Local energies of the spin-1 XXZ chain with biquadratic exchange

Each site n ∈ ℤ has a spin Sₙ of length 1 (ħ = 1), and

H = Σₙ [SˣₙSˣₙ₊₁ + SʸₙSʸₙ₊₁ + 2 SᶻₙSᶻₙ₊₁ − 0.25 (Sₙ·Sₙ₊₁)²].

Bound the ground-state energy per site, e, by Barta's inequality with Jastrow functions.

Bounds are rounded outwards (lower ones down, upper ones and ⟨H⟩ up), but values after ≈ are rounded to the nearest. Gaps come from the printed bounds.

Turning S₁, S₃, … by π about z leaves no positive off-diagonal element. The ground state is then nonnegative, so for any ψ > 0, e is an average of the local energy Hψ/ψ per site over configurations, and at least its minimum. For spins of length s and z component m, put ψ = φ Π √binomial(2s, s + m). A step from m to m ± 1 then contributes s ∓ m in place of a square root. In patterns, +, 0 and − are m = 1, 0 and −1.

For φ = 1 the local energy is 1.75 on the repeated pattern +, −1.75 on 0, −1.25 on +0, −5.25 on +−, −35/12 on ++− and −3.25 on +0+−, and a search of all patterns finds nothing lower than −5.25.

For φ = Πₙ u^((Sᶻₙ)²), lowering Sᶻₙ and raising Sᶻₙ₊₁ multiplies φ by u^(−2Sᶻₙ + 2Sᶻₙ₊₁ + 2); lowering Sᶻₙ twice and raising Sᶻₙ₊₁ twice, by 1 (with the values before the move).

pattern | local energy | at u = 8/5
+ | 1.75 | 1.7500
0 | −0.5 − 1.25u² | −3.7000
+0 | −1.25 | −1.2500
+− | −2.75 − 2.5u⁻² | −3.7266
+0+− | −2 − 1.25u⁻² | −2.4883

Each piece of the local energy depends on at most two consecutive spins, so a configuration is a path through overlapping words, and the lowest is a cycle. The table shows a few, including the lowest from a search of them all, the pattern +−, so e ≥ −477/128 ≈ −3.7266. In units of 1/640, the pieces that depend on a word's last spin and on none later add up to 1120 on ++, −800 on +0, −2385 on +−, −800 on 0+, −2368 on 00, −800 on 0−, −2385 on −+, −800 on −0, 1120 on −−. Each is at least −2385.

For φ = Πₙ u^((Sᶻₙ)²) v^(SᶻₙSᶻₙ₊₁), lowering Sᶻₙ and raising Sᶻₙ₊₁ multiplies φ by u^(−2Sᶻₙ + 2Sᶻₙ₊₁ + 2) v^(−Sᶻₙ₋₁ + Sᶻₙ − Sᶻₙ₊₁ + Sᶻₙ₊₂ − 1); lowering Sᶻₙ twice and raising Sᶻₙ₊₁ twice, by v^(−2Sᶻₙ₋₁ + 2Sᶻₙ₊₂).

pattern | local energy | at u = 9/8, v = 5/8
+ | 1.75 | 1.7500
0 | −0.5 − 1.25u²v⁻¹ | −3.03125
+0 | −0.25 − v | −0.8750
+− | −2.5 − 2.5u⁻²v³ − 0.25v⁴ | −3.0204
++−− | −0.375 − 1.25u⁻²v⁻¹ − 0.125v⁻⁴ | −2.7744

With words of four spins, the search finds no cycle below the pattern 0, so e ≥ −3.03125.

For φ = Πₙ u^((Sᶻₙ)²) v^(SᶻₙSᶻₙ₊₁) w^(SᶻₙSᶻₙ₊₂) t^(SᶻₙSᶻₙ₊₃), lowering Sᶻₙ and raising Sᶻₙ₊₁ multiplies φ by u^(−2Sᶻₙ + 2Sᶻₙ₊₁ + 2) v^(−Sᶻₙ₋₁ + Sᶻₙ − Sᶻₙ₊₁ + Sᶻₙ₊₂ − 1) w^(−Sᶻₙ₋₂ + Sᶻₙ₋₁ − Sᶻₙ₊₂ + Sᶻₙ₊₃) t^(−Sᶻₙ₋₃ + Sᶻₙ₋₂ − Sᶻₙ₊₃ + Sᶻₙ₊₄); lowering Sᶻₙ twice and raising Sᶻₙ₊₁ twice, by v^(−2Sᶻₙ₋₁ + 2Sᶻₙ₊₂) w^(−2Sᶻₙ₋₂ + 2Sᶻₙ₋₁ − 2Sᶻₙ₊₂ + 2Sᶻₙ₊₃) t^(−2Sᶻₙ₋₃ + 2Sᶻₙ₋₂ − 2Sᶻₙ₊₃ + 2Sᶻₙ₊₄).

pattern | local energy | at u = 11/12, v = 7/16, w = 5/6, t = 13/14
+ | 1.75 | 1.7500
0 | −0.5 − 1.25u²v⁻¹ | −2.9008
+0 | −0.25 − vw⁻²t² | −0.7932
+− | −2.5 − 2.5u⁻²v³w⁻⁴t⁴ − 0.25v⁴w⁻⁸t⁸ | −2.9059
++−− | −0.375 − 1.25u⁻²v⁻¹w⁴ − 0.125v⁻⁴w⁸ | −2.8083
++−−+− | −7/6 − (5/12)(u⁻²v⁻¹w⁴t⁻⁴ + u⁻²v³t⁻⁴) − (5/6)u⁻²v − (1/24)(v⁻⁴w⁸t⁻⁸ + v⁴t⁻⁸) | −2.8729
++−−00 | −(5/12)u⁻²v⁻¹w² − (1/24)v⁻⁴w⁴ − (1/3)v⁻¹w − (5/48)(u²v⁻³t⁴ + u²vt⁻⁴) | −2.7991

With words of eight spins, the search finds no cycle below the pattern +−, so e ≥ −2.9059.

A matrix-product state of bond dimension 32 gives e ≤ −2.760. Each row below optimizes one factor for every product of z components of its type and of even degree. The factors printed above were simplified, so a row of the same type can do better. A gap is the distance to −2.760 as a fraction of that bound's depth below the infinite-temperature energy of −1/3.

products | factors | e ≥ | gap | some lowest patterns | ⟨H⟩ in ψ | time
one site | 1 | −3.721 | 40% | 0, +− | −1.305 | 0.01 s
pairs, distance ≤ 1 | 2 | −2.996 | 9.7% | 0, +−, ++−− | −2.233 | 0.01 s
pairs, distance ≤ 2 | 3 | −2.996 | 9.7% | 0, +−, ++−− | −1.918 | 0.02 s
pairs, distance ≤ 3 | 4 | −2.900 | 5.8% | 0, +−, ++−− | −2.382 | 0.07 s
pairs, distance ≤ 4 | 5 | −2.900 | 5.8% | 0, +−, +++−− | not computed | 0.6 s
degree ≤ 4, distance ≤ 2 | 8 | −2.844 | 3.5% | 0, +−, ++−− | −2.081 | 0.05 s
degree ≤ 4, distance ≤ 3 | 17 | −2.783 | 0.95% | 0, +−, +0−0 | −2.502 | 0.3 s

So local energies and that state give −2.783 ≤ e ≤ −2.760. The lower bound comes from the optimized factors of the row “degree ≤ 4, distance ≤ 3”, by a separate certificate that is not printed. For comparison, locally translation-invariant density matrices on five spins give e ≥ −2.777 (0.3 s), a gap of 0.017, which is 1.4 times narrower than the 0.023 of local energies. Altogether, with those density matrices, −2.777 ≤ e ≤ −2.760.